# Selected configuration interaction with a rigorous bound on everything left out: 4 electrons in 4 orbitals of the molecule NC(=[SiH2])C=O with its C4–O bond stretched to 1.45 Å

The molecule C₂H₅NOSi (SMILES NC(=[SiH2])C=O, with its heavy atoms numbered from the left), with its C4–O bond stretched from 1.23 to 1.45 Å. Bond lengths in Å: C2–Si 1.79; C2–C4 1.42. We keep 4 electrons in 4 localized RHF/6-31G orbitals, and freeze the other 42. Filled in the mean field: 1 = σ(C4–O), 2 = π(Si–C2–C4). Empty: 3 = π*(C2–C4–O), 4 = σ*(C4–O). The exchange integrals (pq|pq) listed below are rounded up, to keep the repulsion positive.

H = Σ h_pq E_pq + ½ Σ (pq|rs) (E_pq E_rs − δ_qr E_ps), where E_pq = a†_p↑ a_q↑ + a†_p↓ a_q↓. It is defined by these rounded integrals, in units of 10 millihartree, with h_pq = h_qp and (pq|rs) = (qp|rs) = (rs|pq). Any others are zero.
h11 = −214, h22 = −131, h33 = −132, h44 = −119, h14 = −3, h23 = 12
(11|11) = 74, (11|22) = 27, (11|33) = 47, (11|44) = 69, (22|22) = 38, (22|33) = 33, (22|44) = 27, (33|33) = 49, (33|44) = 48, (44|44) = 68
(12|12) = 1, (13|13) = 3, (14|14) = 20, (23|23) = 7, (24|24) = 1, (34|34) = 4
(11|14) = −5, (11|23) = −8, (22|14) = 4, (22|23) = 3, (33|14) = 5, (33|23) = −7, (44|14) = −5, (44|23) = −8
(12|13) = −1, (12|34) = −1, (13|24) = −1, (13|34) = 2, (14|23) = −2, (24|34) = −1

Proved bounds are rounded outwards, and the gaps between them come from the printed numbers. Means, estimates and other approximate numbers below are rounded one at a time, so a list of them can miss its exact total in the last digit, and one that shows as zero may just be small.

Let E be the lowest energy of 4 electrons with total spin 0. Diagonalizing H among a few configurations gives an upper bound, and second-order perturbation theory estimates what the others add. The aim is to turn that estimate into a lower bound, without using any matrix element between two of the others. Write n1 = E_11, T12 = E_12 + E_21 and so on.

## A cheap bound that depends only on the occupations

Let δn = n − (2, 2, 0, 0), and let X_pq be δn_p for p = q and T_pq for p < q. Let W = ½ Σ (pq|rs) X_pq X_rs, summed over p ≤ q and r ≤ s. Then H − W is a one-electron operator, which is h plus the mean field's Hartree potential, less its Hartree energy and the self-interaction ½ Σ (pr|rq) E_pq:
H − W = −503 − 61 δn1 − 24.5 δn2 − 3.5 δn3 + 26.5 δn4 − T14 + 5 T23
Completing the square on each T in W leaves a screened repulsion between the δn alone. Rounded, with its diagonal lowered until an exact Cholesky factorization shows that W − W′ is a sum of squares, it is
W′ = 30.5 δn1² + 17.5 δn2² + 20.5 δn3² + 27.5 δn4² + 32 δn1 δn2 + 40 δn1 δn3 + 57 δn1 δn4 + 35 δn2 δn3 + 32 δn2 δn4 + 41 δn3 δn4
Squaring a_p ± a_q and its adjoint shows that ±T_pq is at most n_p + n_q, at most 4 − n_p − n_q, and so at most 2. Bound each T in H − W by the first of these if the mean field puts fewer than two electrons in p and q, by the second if it puts more, and otherwise by 2. Then H ≥ M, where
M = −515 − 61 δn1 − 24.5 δn2 − 3.5 δn3 + 26.5 δn4 + W′

From here on, write the occupations in a row, and measure energies from that of the mean-field determinant 2200, which is −472. M is −43 there, so it is a poor bound by itself. But it is positive for most occupations, and only two of the 19 ways to occupy the orbitals with this spin have M ≤ 0:
2200: −43, 2110: −19

## Completing the square on the coupling

Let P project on some chosen occupations, with all their spin couplings, and Q on the rest. Take an energy L below the M of all the rest, and let D = Q (M − L) Q and C = Q H P. Then
H − L = (D + C)† D⁻¹ (D + C) + Q (H − M) Q + [P (H − L) P − C† D⁻¹ C].
The first two terms are nonnegative, so E ≥ L whenever the small matrix in brackets is. That matrix is second-order perturbation theory, with M in its denominators in place of the true energies. In each round below, the matrix in brackets was checked to be positive in exact arithmetic, and the upper bound, which is the lowest eigenvalue of PHP rounded up, was checked too. We stop if the two bounds differ by less than 1 millihartree plus 12% of the upper bound's size. Start with P as the occupations just listed.

## Round 1

P has two states. The upper bound is 0.00, and the highest L that works is −6.79. The lowest eigenvector x of the matrix in brackets has its main weights of about 0.97 on 2200 and 0.03 on 2110.
For the main occupations outside P, the table shows the length v of the part of Hx that has them, the mean energy H̄ of that part, and how much it lowers the energy of x in perturbation theory and in the bound. The table has up to ten of them, those for which its last column is largest.

| occupations | v | H̄ | M | v²/(H̄ − L) | v²/(M − L) |
| --- | --- | --- | --- | --- | --- |
| 2020 | 9.35 | 85.0 | 11 | 0.95 | 4.91 |
| 2002 | 1.23 | 184.0 | 111 | 0.01 | 0.01 |
| 1201 | 0.52 | 110.0 | 45.5 | 0.00 | 0.01 |
| 1111 | 3.64 | 134.9 | 70.5 | 0.09 | 0.17 |
| 1021 | 0.52 | 196.0 | 101.5 | 0.00 | 0.00 |
| 0220 | 2.71 | 151.0 | 116 | 0.05 | 0.06 |
| 0202 | 19.70 | 184.0 | 136 | 2.03 | 2.72 |
| 0112 | 3.47 | 224.0 | 162 | 0.05 | 0.07 |

Summed over everything outside P, with unrounded values, the energy of x is lowered by about 3.19 in perturbation theory and by 7.95 in the bound.
In the table, the difference is largest for 2020, so move that into P.

## Round 2

P has three states. The upper bound is −0.60, and the highest L that works is −3.69. The lowest eigenvector x of the matrix in brackets has its main weights of about 0.99 on 2200.

| occupations | v | H̄ | M | v²/(H̄ − L) | v²/(M − L) |
| --- | --- | --- | --- | --- | --- |
| 2002 | 0.70 | 184.0 | 111 | 0.00 | 0.00 |
| 1201 | 0.09 | 110.0 | 45.5 | 0.00 | 0.00 |
| 1111 | 3.36 | 135.2 | 70.5 | 0.08 | 0.15 |
| 1021 | 0.09 | 196.0 | 101.5 | 0.00 | 0.00 |
| 0220 | 2.86 | 151.0 | 116 | 0.05 | 0.07 |
| 0202 | 19.92 | 184.0 | 136 | 2.11 | 2.84 |
| 0112 | 0.61 | 224.0 | 162 | 0.00 | 0.00 |
| 0022 | 1.68 | 271.0 | 194 | 0.01 | 0.01 |

Summed over everything outside P, with unrounded values, the energy of x is lowered by about 2.26 in perturbation theory and by 3.08 in the bound.
In the table, the difference is largest for 0202, so move that into P.

## Round 3

P has four states. The upper bound is −2.73, and the highest L that works is −2.96. The lowest eigenvector x of the matrix in brackets has its main weights of about 0.98 on 2200.

Summed over everything outside P, with unrounded values, the energy of x is lowered by about 0.14 in perturbation theory and by 0.23 in the bound.
The two bounds are now close, so stop here.

## Result

So −474.96 ≤ E ≤ −474.73 is proved for this Hamiltonian. The window is 0.23 wide (about 2.3 millihartree), against the 2.73 by which the upper bound lies below the mean-field determinant. Diagonalizing in floating point gives E ≈ −474.88, which isn't part of the proof.

# The same method for 4 electrons in 4 orbitals of the molecule NC(=[SiH2])C=O with its C4–O bond stretched to 1.70 Å

The molecule C₂H₅NOSi (SMILES NC(=[SiH2])C=O, with its heavy atoms numbered from the left), with its C4–O bond stretched from 1.23 to 1.70 Å. Bond lengths in Å: C2–Si 1.79; C2–C4 1.42. We keep 4 electrons in 4 localized RHF/6-31G orbitals, and freeze the other 42. Filled in the mean field: 1 = σ(C4–O), 2 = π(Si–C2–C4). Empty: 3 = π*(C2–C4), 4 = σ*(C4–O). The exchange integrals (pq|pq) listed below are rounded up, to keep the repulsion positive.

H = Σ h_pq E_pq + ½ Σ (pq|rs) (E_pq E_rs − δ_qr E_ps), where E_pq = a†_p↑ a_q↑ + a†_p↓ a_q↓. It is defined by these rounded integrals, in units of 5 millihartree, with h_pq = h_qp and (pq|rs) = (qp|rs) = (rs|pq). Any others are zero.
h11 = −354, h22 = −269, h33 = −256, h44 = −232, h14 = −23, h23 = 25
(11|11) = 124, (11|22) = 57, (11|33) = 86, (11|44) = 119, (22|22) = 77, (22|33) = 73, (22|44) = 52, (33|33) = 99, (33|44) = 80, (44|44) = 130
(12|12) = 2, (13|13) = 6, (14|14) = 37, (23|23) = 18, (24|24) = 1, (34|34) = 5
(11|14) = 2, (11|23) = −17, (22|14) = 11, (22|23) = 7, (33|14) = 19, (33|23) = −13, (44|14) = −16, (44|23) = −15
(12|13) = −3, (12|24) = 1, (12|34) = −2, (13|24) = −2, (13|34) = 4, (14|23) = −7, (24|34) = −2

Let E be the lowest energy of 4 electrons with total spin 0.

## A cheap bound that depends only on the occupations

Let δn = n − (2, 2, 0, 0), and let X_pq be δn_p for p = q and T_pq for p < q. Let W = ½ Σ (pq|rs) X_pq X_rs, summed over p ≤ q and r ≤ s. Then H − W is a one-electron operator, which is h plus the mean field's Hartree potential, less its Hartree energy and the self-interaction ½ Σ (pr|rq) E_pq:
H − W = −883 − 76.5 δn1 − 50 δn2 − 2 δn3 + 23.5 δn4 + 7.5 T14 + 10.5 T23
Completing the square on each T in W leaves a screened repulsion between the δn alone. Rounded, with its diagonal lowered until an exact Cholesky factorization shows that W − W′ is a sum of squares, it is
W′ = 52.5 δn1² + 33.5 δn2² + 41 δn3² + 51 δn4² + 65 δn1 δn2 + 76 δn1 δn3 + 102 δn1 δn4 + 72 δn2 δn3 + 67 δn2 δn4 + 78 δn3 δn4
Squaring a_p ± a_q and its adjoint shows that ±T_pq is at most n_p + n_q, at most 4 − n_p − n_q, and so at most 2. Bound each T in H − W by the first of these if the mean field puts fewer than two electrons in p and q, by the second if it puts more, and otherwise by 2. Then H ≥ M, where
M = −919 − 76.5 δn1 − 50 δn2 − 2 δn3 + 23.5 δn4 + W′

From here on, write the occupations in a row, and measure energies from that of the mean-field determinant 2200, which is −821. M is −98 there, so it is a poor bound by itself. But it is positive for most occupations, and only four of the 19 ways to occupy the orbitals with this spin have M ≤ 0:
2200: −98, 2110: −47.5, 2101: −7, 1210: −6

## Completing the square on the coupling

In each round below, the matrix in brackets was checked to be positive in exact arithmetic, and the upper bound, which is the lowest eigenvalue of PHP rounded up, was checked too. Start with P as the occupations just listed.

## Round 1

P has four states. The upper bound is −0.02, and the highest L that works is −26.02. The lowest eigenvector x of the matrix in brackets has its main weights of about 0.95 on 2200 and 0.05 on 2110.

| occupations | v | H̄ | M | v²/(H̄ − L) | v²/(M − L) |
| --- | --- | --- | --- | --- | --- |
| 2020 | 23.76 | 156.0 | 8 | 3.10 | 16.59 |
| 2002 | 1.63 | 305.0 | 119 | 0.01 | 0.02 |
| 1201 | 2.80 | 145.0 | 3.5 | 0.05 | 0.27 |
| 1111 | 14.44 | 216.8 | 54 | 0.86 | 2.61 |
| 1021 | 2.80 | 299.0 | 109.5 | 0.02 | 0.06 |
| 0220 | 4.85 | 203.0 | 121 | 0.10 | 0.16 |
| 0202 | 35.98 | 232.0 | 108 | 5.02 | 9.66 |
| 0112 | 8.62 | 311.0 | 158.5 | 0.22 | 0.40 |

Summed over everything outside P, with unrounded values, the energy of x is lowered by about 9.38 in perturbation theory and by 29.77 in the bound.
In the table, the difference is largest for 2020 and 0202, so move those into P.

## Round 2

P has six states. The upper bound is −7.90, and the highest L that works is −11.85. The lowest eigenvector x of the matrix in brackets has its main weights of about 0.93 on 2200, 0.02 on 2110, 0.02 on 2020 and 0.03 on 0202.

| occupations | v | H̄ | M | v²/(H̄ − L) | v²/(M − L) |
| --- | --- | --- | --- | --- | --- |
| 2002 | 0.35 | 305.0 | 119 | 0.00 | 0.00 |
| 1201 | 6.34 | 145.0 | 3.5 | 0.26 | 2.62 |
| 1111 | 10.31 | 203.3 | 54 | 0.49 | 1.61 |
| 1021 | 0.70 | 299.0 | 109.5 | 0.00 | 0.00 |
| 0220 | 4.05 | 203.0 | 121 | 0.08 | 0.12 |
| 0112 | 5.96 | 311.0 | 158.5 | 0.11 | 0.21 |
| 0022 | 7.96 | 384.0 | 214 | 0.16 | 0.28 |

Summed over everything outside P, with unrounded values, the energy of x is lowered by about 1.10 in perturbation theory and by 4.86 in the bound.
In the table, the difference is largest for 1201 and 1111, so move those into P.

## Round 3

P has nine states. The upper bound is −8.55, and the highest L that works is −9.16. The lowest eigenvector x of the matrix in brackets has its main weights of about 0.95 on 2200, 0.02 on 2020 and 0.02 on 0202.

Summed over everything outside P, with unrounded values, the energy of x is lowered by about 0.34 in perturbation theory and by 0.63 in the bound.
The two bounds are now close, so stop here.

## Result

So −830.16 ≤ E ≤ −829.55 is proved for this Hamiltonian. The window is 0.61 wide (about 3.1 millihartree), against the 8.55 by which the upper bound lies below the mean-field determinant. Diagonalizing in floating point gives E ≈ −829.89, which isn't part of the proof.

# The same method for 4 electrons in 5 orbitals of the cation [CH+]=C=C=N with its C1–C2 bond stretched to 1.45 Å

The cation C₃H₂N⁺ (SMILES [CH+]=C=C=N, with its heavy atoms numbered from the left), with its C1–C2 bond stretched from 1.21 to 1.45 Å. It lies along z. We keep 4 electrons in 5 localized RHF/6-31G* orbitals, and freeze the other 22. Filled in the mean field: 1 = πx(C1–C2), 2 = πy(C1–C2). Empty: 3 = πx*(C1–C2), 4 = πy*(C1–C2), 5 = σ*(C1–C2). The exchange integrals (pq|pq) listed below are rounded up, to keep the repulsion positive.

H = Σ h_pq E_pq + ½ Σ (pq|rs) (E_pq E_rs − δ_qr E_ps), where E_pq = a†_p↑ a_q↑ + a†_p↓ a_q↓. It is defined by these rounded integrals, in millihartree, with h_pq = h_qp and (pq|rs) = (qp|rs) = (rs|pq). Any others are zero.
h11 = −1851, h22 = −1851, h33 = −1598, h44 = −1598, h55 = −1411, h13 = 85, h24 = 85
(11|11) = 431, (11|22) = 399, (11|33) = 434, (11|44) = 404, (11|55) = 488, (22|22) = 431, (22|33) = 404, (22|44) = 434, (22|55) = 488, (33|33) = 490, (33|44) = 451, (33|55) = 523, (44|44) = 490, (44|55) = 523, (55|55) = 709
(12|12) = 17, (13|13) = 133, (14|14) = 13, (15|15) = 31, (23|23) = 13, (24|24) = 133, (25|25) = 31, (34|34) = 20, (35|35) = 46, (45|45) = 46
(11|13) = −33, (11|24) = −27, (22|13) = −27, (22|24) = −33, (33|13) = 33, (33|24) = 27, (44|13) = 27, (44|24) = 33, (55|13) = 2, (55|24) = 2
(12|14) = −3, (12|23) = −3, (12|34) = 15, (13|24) = 107, (14|23) = 12, (14|34) = 3, (15|35) = −1, (23|34) = 3, (25|45) = −1

Let E be the lowest energy of 4 electrons with total spin 0.

## A cheap bound that depends only on the occupations

Let δn = n − (2, 2, 0, 0, 0), and let X_pq be δn_p for p = q and T_pq for p < q. Let W = ½ Σ (pq|rs) X_pq X_rs, summed over p ≤ q and r ≤ s. Then H − W is a one-electron operator, which is h plus the mean field's Hartree potential, less its Hartree energy and the self-interaction ½ Σ (pr|rq) E_pq:
H − W = −5334 − 503.5 δn1 − 503.5 δn2 − 273 δn3 − 273 δn4 + 109.5 δn5 − 34.5 T13 − 34.5 T24
Completing the square on each T in W leaves a screened repulsion between the δn alone. Rounded, with its diagonal lowered until an exact Cholesky factorization shows that W − W′ is a sum of squares, it is
W′ = 210.5 δn1² + 210.5 δn2² + 240 δn3² + 240 δn4² + 353.5 δn5² + 392 δn1 δn2 + 442 δn1 δn3 + 411 δn1 δn4 + 489 δn1 δn5 + 411 δn2 δn3 + 442 δn2 δn4 + 489 δn2 δn5 + 444 δn3 δn4 + 523 δn3 δn5 + 523 δn4 δn5
Squaring a_p ± a_q and its adjoint shows that ±T_pq is at most n_p + n_q, at most 4 − n_p − n_q, and so at most 2. Bound each T in H − W by the first of these if the mean field puts fewer than two electrons in p and q, by the second if it puts more, and otherwise by 2. Then H ≥ M, where
M = −5472 − 503.5 δn1 − 503.5 δn2 − 273 δn3 − 273 δn4 + 109.5 δn5 + W′

From here on, write the occupations in a row, and measure energies from that of the mean-field determinant 22000, which is −4980. M is −492 there, so it is a poor bound by itself. But it is positive for most occupations, and only six of the 45 ways to occupy the orbitals with this spin have M ≤ 0:
22000: −492, 21100: −222, 21010: −253, 12100: −253, 12010: −222, 11110: 0

## Completing the square on the coupling

In each round below, the matrix in brackets was checked to be positive in exact arithmetic, and the upper bound, which is the lowest eigenvalue of PHP rounded up, was checked too. Start with P as the occupations just listed.

## Round 1

P has seven states. The upper bound is −47.4, and the highest L that works is −207.2. The lowest eigenvector x of the matrix in brackets has its main weights of about 0.90 on 22000, 0.03 on 21010, 0.03 on 12100 and 0.05 on 11110.

| occupations | v | H̄ | M | v²/(H̄ − L) | v²/(M − L) |
| --- | --- | --- | --- | --- | --- |
| 20200 | 9.2 | 473 | 127 | 0.1 | 0.3 |
| 20020 | 181.9 | 593 | 3 | 41.3 | 157.4 |
| 20002 | 29.2 | 1486 | 1034 | 0.5 | 0.7 |
| 10120 | 85.4 | 1069 | 270 | 5.7 | 15.3 |
| 10102 | 4.6 | 1930 | 1303 | 0.0 | 0.0 |
| 02200 | 181.9 | 593 | 3 | 41.3 | 157.4 |
| 02020 | 9.2 | 473 | 127 | 0.1 | 0.3 |
| 02002 | 29.2 | 1486 | 1034 | 0.5 | 0.7 |
| 01210 | 85.4 | 1069 | 270 | 5.7 | 15.3 |
| 00220 | 35.7 | 1332 | 554 | 0.8 | 1.7 |

Summed over everything outside P, with unrounded values, the energy of x is lowered by about 96.3 in perturbation theory and by 349.1 in the bound.
In the table, the difference is largest for 20020 and 02200, so move those into P.

## Round 2

P has nine states. The upper bound is −75.3, and the highest L that works is −103.7. The lowest eigenvector x of the matrix in brackets has its main weights of about 0.88 on 22000, 0.03 on 20020, 0.05 on 11110 and 0.03 on 02200.

| occupations | v | H̄ | M | v²/(H̄ − L) | v²/(M − L) |
| --- | --- | --- | --- | --- | --- |
| 20200 | 11.5 | 473 | 127 | 0.2 | 0.6 |
| 20002 | 20.9 | 1486 | 1034 | 0.3 | 0.4 |
| 10120 | 83.1 | 1069 | 270 | 5.9 | 18.5 |
| 02020 | 11.5 | 473 | 127 | 0.2 | 0.6 |
| 02002 | 20.9 | 1486 | 1034 | 0.3 | 0.4 |
| 01210 | 83.1 | 1069 | 270 | 5.9 | 18.5 |
| 01012 | 1.5 | 1930 | 1303 | 0.0 | 0.0 |
| 00220 | 94.3 | 1332 | 554 | 6.2 | 13.5 |
| 00202 | 5.5 | 2161 | 1589 | 0.0 | 0.0 |
| 00022 | 5.5 | 2161 | 1589 | 0.0 | 0.0 |

Summed over everything outside P, with unrounded values, the energy of x is lowered by about 19.0 in perturbation theory and by 52.5 in the bound.
In the table, the difference is largest for 10120, 01210 and 00220, so move those into P.

## Round 3

P has twelve states. The upper bound is −80.3, and the highest L that works is −82.6. The lowest eigenvector x of the matrix in brackets has its main weights of about 0.92 on 22000, 0.02 on 20020, 0.03 on 11110 and 0.02 on 02200.

Summed over everything outside P, with unrounded values, the energy of x is lowered by about 1.2 in perturbation theory and by 2.4 in the bound.
The two bounds are now close, so stop here.

## Result

So −5062.6 ≤ E ≤ −5060.3 is proved for this Hamiltonian. The window is 2.3 millihartree wide, against the 80.3 by which the upper bound lies below the mean-field determinant. Diagonalizing in floating point gives E ≈ −5061.4, which isn't part of the proof.

# The same method for 5 electrons in 6 orbitals of H₂B···H···C≡CH with H1 1.17 Å from B and 2.34 Å from C5

The reacting complex H₂B···H···C≡CH, with H1 1.17 Å from B and 2.34 Å from C5, in a straight line. Bond lengths in Å: C5–C6 1.19. We keep 5 electrons in 6 localized ROHF/6-31G* orbitals of the doublet, and freeze the other 16. Filled in the mean field: 1 = σ(H1–B), 2 = π(C5–C6). Half filled: 3 = sp(C5). Empty: 4 = p(B), 5 = π*(C5–C6), 6 = σ*(H1–B). The exchange integrals (pq|pq) listed below are rounded up, to keep the repulsion positive.

H = Σ h_pq E_pq + ½ Σ (pq|rs) (E_pq E_rs − δ_qr E_ps), where E_pq = a†_p↑ a_q↑ + a†_p↓ a_q↓. It is defined by these rounded integrals, in units of 5 millihartree, with h_pq = h_qp and (pq|rs) = (qp|rs) = (rs|pq). Any others are zero.
h11 = −360, h22 = −329, h33 = −377, h44 = −216, h55 = −262, h66 = −185, h13 = −9, h16 = −30, h24 = 1, h25 = −35, h36 = 6, h45 = −1
(11|11) = 127, (11|22) = 33, (11|33) = 50, (11|44) = 81, (11|55) = 35, (11|66) = 118, (22|22) = 98, (22|33) = 84, (22|44) = 25, (22|55) = 98, (22|66) = 32, (33|33) = 132, (33|44) = 34, (33|55) = 91, (33|66) = 48, (44|44) = 96, (44|55) = 26, (44|66) = 83, (55|55) = 103, (55|66) = 34, (66|66) = 119
(12|12) = 1, (13|13) = 3, (14|14) = 7, (15|15) = 1, (16|16) = 28, (23|23) = 5, (24|24) = 1, (25|25) = 28, (26|26) = 1, (34|34) = 1, (35|35) = 9, (36|36) = 2, (46|46) = 6, (56|56) = 1
(11|13) = −9, (11|16) = 13, (11|25) = 6, (11|36) = 2, (22|13) = 5, (22|16) = 4, (22|24) = −1, (22|36) = −5, (33|13) = 9, (33|16) = 8, (33|24) = −1, (33|25) = 24, (33|36) = −8, (44|13) = −7, (44|16) = −14, (44|25) = 4, (44|36) = 4, (55|13) = 6, (55|16) = 5, (55|24) = −1, (55|36) = −6, (66|13) = −8, (66|16) = 13, (66|25) = 6, (66|36) = 2
(12|35) = 1, (13|16) = 1, (13|25) = 2, (13|36) = −1, (14|34) = −1, (14|46) = −5, (15|23) = 1, (15|35) = 1, (16|25) = 2, (16|36) = −3, (23|35) = 5, (23|56) = −1, (25|36) = −2, (26|35) = −1, (34|46) = 1, (35|56) = −1

Let E be the lowest energy of 5 electrons with total spin 1/2.

## A cheap bound that depends only on the occupations

Let δn = n − (2, 2, 1, 0, 0, 0), and let X_pq be δn_p for p = q and T_pq for p < q. Let W = ½ Σ (pq|rs) X_pq X_rs, summed over p ≤ q and r ≤ s. Then H − W is a one-electron operator, which is h plus the mean field's Hartree potential, less its Hartree energy and the self-interaction ½ Σ (pr|rq) E_pq:
H − W = −1216 − 73.5 δn1 − 50 δn2 − 53 δn3 − 25.5 δn4 + 24 δn5 + 84.5 δn6 − 6.5 T13 + 2 T16 − 1.5 T24 − 1.5 T25 − 5.5 T36 − T45
Completing the square on each T in W leaves a screened repulsion between the δn alone. Rounded, with its diagonal lowered until an exact Cholesky factorization shows that W − W′ is a sum of squares, it is
W′ = 42 δn1² + 39.5 δn2² + 40 δn3² + 35 δn4² + 38.5 δn5² + 41 δn6² + 51 δn1 δn2 + 69 δn1 δn3 + 62 δn1 δn4 + 56 δn1 δn5 + 79 δn1 δn6 + 61 δn2 δn3 + 41 δn2 δn4 + 77 δn2 δn5 + 49 δn2 δn6 + 54 δn3 δn4 + 64 δn3 δn5 + 66 δn3 δn6 + 45 δn4 δn5 + 66 δn4 δn6 + 54 δn5 δn6
Squaring a_p ± a_q and its adjoint shows that ±T_pq is at most n_p + n_q, at most 4 − n_p − n_q, and so at most 2. Bound each T in H − W by the first of these if the mean field puts fewer than two electrons in p and q, by the second if it puts more, and otherwise by 2. Then H ≥ M, where
M = −1238 − 67 δn1 − 50 δn2 − 52 δn3 − 26.5 δn4 + 23 δn5 + 79 δn6 + W′

From here on, write the occupations in a row, and measure energies from that of the mean-field determinant 221000, which is −1140. M is −98 there, so it is a poor bound by itself. But it is positive for most occupations, and only eleven of the 126 ways to occupy the orbitals with this spin have M ≤ 0:
221000: −98, 220100: −51.5, 220010: −8.5, 212000: −81.5, 211100: −41, 211010: −24, 202010: −2.5, 122000: −70, 121100: −42.5, 112100: −31, 022100: −7.5

## Completing the square on the coupling

In each round below, the matrix in brackets was checked to be positive in exact arithmetic, and the upper bound, which is the lowest eigenvalue of PHP rounded up, was checked too. Start with P as the occupations just listed.

## Round 1

P has 15 states. The upper bound is −0.69, and the highest L that works is −17.26. The lowest eigenvector x of the matrix in brackets has its main weights of about 0.99 on 221000.

| occupations | v | H̄ | M | v²/(H̄ − L) | v²/(M − L) |
| --- | --- | --- | --- | --- | --- |
| 210011 | 2.24 | 294.4 | 124 | 0.02 | 0.04 |
| 201020 | 28.47 | 157.0 | 52 | 4.65 | 11.70 |
| 121001 | 1.55 | 149.6 | 52 | 0.01 | 0.03 |
| 120200 | 0.98 | 202.0 | 27 | 0.00 | 0.02 |
| 120002 | 2.96 | 368.0 | 204 | 0.02 | 0.04 |
| 112010 | 2.78 | 181.4 | 2 | 0.04 | 0.40 |
| 111011 | 3.97 | 294.3 | 126 | 0.05 | 0.11 |
| 021200 | 6.94 | 195.0 | 43 | 0.23 | 0.80 |
| 021002 | 27.77 | 335.0 | 210 | 2.19 | 3.39 |
| 011012 | 3.24 | 396.9 | 284 | 0.03 | 0.03 |

Summed over everything outside P, with unrounded values, the energy of x is lowered by about 7.26 in perturbation theory and by 16.63 in the bound.
In the table, the difference is largest for 201020, so move that into P.

## Round 2

P has 16 states. The upper bound is −5.66, and the highest L that works is −10.77. The lowest eigenvector x of the matrix in brackets has its main weights of about 0.96 on 221000 and 0.03 on 201020.

| occupations | v | H̄ | M | v²/(H̄ − L) | v²/(M − L) |
| --- | --- | --- | --- | --- | --- |
| 210011 | 2.03 | 286.3 | 124 | 0.01 | 0.03 |
| 121001 | 1.72 | 148.9 | 52 | 0.02 | 0.05 |
| 120200 | 0.95 | 202.0 | 27 | 0.00 | 0.02 |
| 120002 | 2.89 | 368.0 | 204 | 0.02 | 0.04 |
| 112010 | 2.77 | 177.7 | 2 | 0.04 | 0.60 |
| 111011 | 3.23 | 294.2 | 126 | 0.03 | 0.08 |
| 021200 | 6.83 | 195.0 | 43 | 0.23 | 0.87 |
| 021002 | 27.36 | 335.0 | 210 | 2.16 | 3.39 |
| 011012 | 2.97 | 397.4 | 284 | 0.02 | 0.03 |
| 001022 | 4.68 | 492.0 | 360 | 0.04 | 0.06 |

Summed over everything outside P, with unrounded values, the energy of x is lowered by about 2.62 in perturbation theory and by 5.23 in the bound.
In the table, the difference is largest for 112010, 021200 and 021002, so move those into P.

## Round 3

P has 20 states. The upper bound is −8.08, and the highest L that works is −8.63. The lowest eigenvector x of the matrix in brackets has its main weights of about 0.95 on 221000 and 0.03 on 201020.

Summed over everything outside P, with unrounded values, the energy of x is lowered by about 0.28 in perturbation theory and by 0.55 in the bound.
The two bounds are now close, so stop here.

## Result

So −1148.63 ≤ E ≤ −1148.08 is proved for this Hamiltonian. The window is 0.55 wide (about 2.8 millihartree), against the 8.08 by which the upper bound lies below the mean-field determinant. Diagonalizing in floating point gives E ≈ −1148.37, which isn't part of the proof.